When does the well e^(−r) − e^(−3r) first bind in the s wave? Pointwise and averaged bounds

Take H = −∇² − g v(r) (ħ = 1, mass ½) in the continuum in three dimensions, with v(r) = e^(−r) − e^(−3r). Bound states with ℓ = 0 appear at g = g₁, g₂, …. Write the radial function at zero energy as f/r, and bound g₁ by iterating from f₀ = 1 − e^(−r). Compare the start 1 − e^(−2r), and the case of v multiplied by e^(−r).

Bounds are rounded outwards (lower ones down, upper ones up), and Temple's parameter ρ is rounded down. Errors and gaps come from the printed numbers.

Let h = Gf be the bounded solution of −h″ = v f with h(0) = 0. G has a positive kernel and eigenvalues 1/gⱼ, so g₁ lies between the extremes of f/Gf for any positive f (Collatz–Wielandt). Put fₙ₊₁ = Gfₙ.

v f₀ = e^(−r) − e^(−2r) − e^(−3r) + e^(−4r)
f₁ = 101/144 − e^(−r) + e^(−2r)/4 + e^(−3r)/9 − e^(−4r)/16
f₀/f₁ has its minimum 1/(101/144) = 144/101 ≈ 1.4257 at r = ∞, and has its maximum, from the slopes, 1/(5/12) = 12/5 = 2.4 at r = 0. Indeed f₀ − (144/101)f₁ = z(1 − z)(43 + 7z − 9z²)/101 ≥ 0, with z = e^(−r).
v f₁ = 101e^(−r)/144 − e^(−2r) − 65e^(−3r)/144 + 10e^(−4r)/9 − 5e^(−5r)/16 − e^(−6r)/9 + e^(−7r)/16
f₂ = 24151/52920 − 101e^(−r)/144 + e^(−2r)/4 + 65e^(−3r)/1296 − 5e^(−4r)/72 + e^(−5r)/80 + e^(−6r)/324 − e^(−7r)/784
f₁/f₂ has its minimum (101/144)/(24151/52920) = 74235/48302 ≈ 1.5369 at r = ∞, and has its maximum, from the slopes, (5/12)/(97/378) = 315/194 ≈ 1.6237 at r = 0. Then f₃ and f₄ are found in the same way, but not written out.

G is symmetric, so aᵢ₊ⱼ = ∫₀^∞ v fᵢ fⱼ dr depends only on i + j, and each aₖ/aₖ₊₁ is a Rayleigh quotient above g₁.
a₀ = 1 − 1 + 1/2 − 1/5 = 3/10 = 0.3
a₁ = 101/144 − 245/288 + 79/432 + 25/64 − 41/144 + 29/864 + 25/1008 − 1/128 = 4597/24192 ≈ 0.1900215, a₀/a₁ = 36288/22985 ≈ 1.578769
a₂ = 1088551/8981280 ≈ 0.1212022, a₁/a₂ = 6826545/4354204 ≈ 1.567806
a₃ ≈ 0.07739159, a₂/a₃ ≈ 1.566090
a₄ ≈ 0.04942609, a₃/a₄ ≈ 1.565804

Temple's inequality needs a number ρ ≤ g₂. Here Tr G = ∫ r v dr = 8/9 ≈ 0.88889, so g₁ ≤ a₁/a₂ ≤ 1.568 gives g₂ ≥ 1/(8/9 − 1/1.568) ≥ 3.98. With ρ = 3.98, g₁ ≥ (ρaₖ₊₁ − aₖ)/(ρaₖ₊₂ − aₖ₊₁) if the numerator is positive, and k = 0 gives about 0.456286/0.292363. The row for fₙ gives the extremes of fₙ₋₁/fₙ, and then Temple's lower and Rayleigh's upper bound from the unrounded moments up to a₂ₙ, each pair with its relative gap.

iterate | least ratio | greatest | gap/g₁ | Temple | Rayleigh | gap/g₁
f₁ | 1.42 | 2.40 | 63% | 1.5606 | 1.5679 | 0.47%
f₂ | 1.536 | 1.624 | 5.6% | 1.56561 | 1.565805 | 0.012%
f₃ | 1.5603 | 1.5741 | 0.88% | 1.5657421 | 1.5657476 | 0.00035%
f₄ | 1.56478 | 1.5671 | 0.15% | 1.56574569 | 1.565745851 | 0.000010%

A validated node count gives 1.565745799 < g₁ < 1.565745800, and g₂ ≈ 9.090. Measured from the middle of that interval, the last step divided the least ratio's error by 5.6 and Rayleigh's by 35. Knowing g₂ ≥ 9.08 would raise Temple's bound at f₂ to 1.56574493, and cut its error from 0.0087% to 0.000056%.

Starting instead from f₀ = 1 − e^(−2r):
v f₀ = e^(−r) − 2e^(−3r) + e^(−5r)
f₁ = 184/225 − e^(−r) + 2e^(−3r)/9 − e^(−5r)/25
f₀/f₁ has its minimum 1/(184/225) = 225/184 ≈ 1.2228 at r = ∞, and has its maximum, from the slopes, 2/(8/15) = 15/4 = 3.75 at r = 0. Indeed f₀ − (225/184)f₁ = z(1 − z)(225 + 41z − 9z² − 9z³)/184 ≥ 0, with z = e^(−r).
v f₁ = 184e^(−r)/225 − e^(−2r) − 184e^(−3r)/225 + 11e^(−4r)/9 − 59e^(−6r)/225 + e^(−8r)/25
f₂ = 4723/8640 − 184e^(−r)/225 + e^(−2r)/4 + 184e^(−3r)/2025 − 11e^(−4r)/144 + 59e^(−6r)/8100 − e^(−8r)/1600
f₁/f₂ has its minimum (184/225)/(4723/8640) = 35328/23615 ≈ 1.4960 at r = ∞, and has its maximum, from the slopes, (8/15)/(337/1080) = 576/337 ≈ 1.7092 at r = 0. Indeed f₁ − (35328/23615)f₂ = z(1 − z)(3560931 − 2400669z − 1025203z² + 796397z³ + 158792z⁴ − 14904z⁵ − 14904z⁶)/15940125 ≥ 0, with z = e^(−r).
a₀ = 1 − 1 + 3/5 − 1/7 = 16/35 ≈ 0.4571429
a₁ = 184/225 − 1/2 − 368/675 + 5/9 + 184/1125 − 167/675 + 17/450 − 1/250 = 1877/6750 ≈ 0.2780741, a₀/a₁ = 21600/13139 ≈ 1.643961
a₂ = 459262/2606175 ≈ 0.1762207, a₁/a₂ = 7247097/4592620 ≈ 1.577988
So a₁/a₂ gives g₁ ≤ 1.578, an error of 0.78% instead of 0.14%, and f₁/f₂ lies between 1.495 and 1.71, a gap of 14% instead of 5.6%.

For v multiplied by e^(−r), from f₀ = 1 − e^(−r):
v f₀ = e^(−2r) − e^(−3r) − e^(−4r) + e^(−5r)
f₁ = 419/3600 − e^(−2r)/4 + e^(−3r)/9 + e^(−4r)/16 − e^(−5r)/25
f₀/f₁ has an interior minimum just above 7.07 at r ≈ 0.83, and has its maximum 1/(419/3600) = 3600/419 ≈ 8.5919 at r = ∞.
v f₁ = 419e^(−2r)/3600 − 1319e^(−4r)/3600 + e^(−5r)/9 + 5e^(−6r)/16 − 34e^(−7r)/225 − e^(−8r)/16 + e^(−9r)/25
f₂ = 1600939/101606400 − 419e^(−2r)/14400 + 1319e^(−4r)/57600 − e^(−5r)/225 − 5e^(−6r)/576 + 34e^(−7r)/11025 + e^(−8r)/1024 − e^(−9r)/2025
f₁/f₂ has an interior minimum just above 7.287 at r ≈ 0.67, and has its maximum (419/3600)/(1600939/101606400) = 11825856/1600939 ≈ 7.3868 at r = ∞.
a₀ = 1/2 − 2/3 + 2/5 − 1/6 = 1/15 ≈ 0.06666667
a₁ = 27521/3024000 ≈ 0.009100860, a₀/a₁ = 201600/27521 ≈ 7.325315
a₂ ≈ 0.0012441996, a₁/a₂ = 94452072/12912761 ≈ 7.314630
a₃ ≈ 0.00017011889, a₂/a₃ ≈ 7.313706
a₄ ≈ 0.000023260613, a₃/a₄ ≈ 7.313603
Tr G = 3/16 = 0.1875 and g₁ ≤ a₁/a₂ ≤ 7.315 allow ρ = 19.6. Temple's quotient at f₂ is about 0.0020901307/0.00028578912, so the moments give 7.313541 ≤ g₁ ≤ 7.313604, while f₁/f₂ lies between 7.287 and 7.387. These gaps are 0.00086% and 1.4% of the node count's g₁ ≈ 7.3136.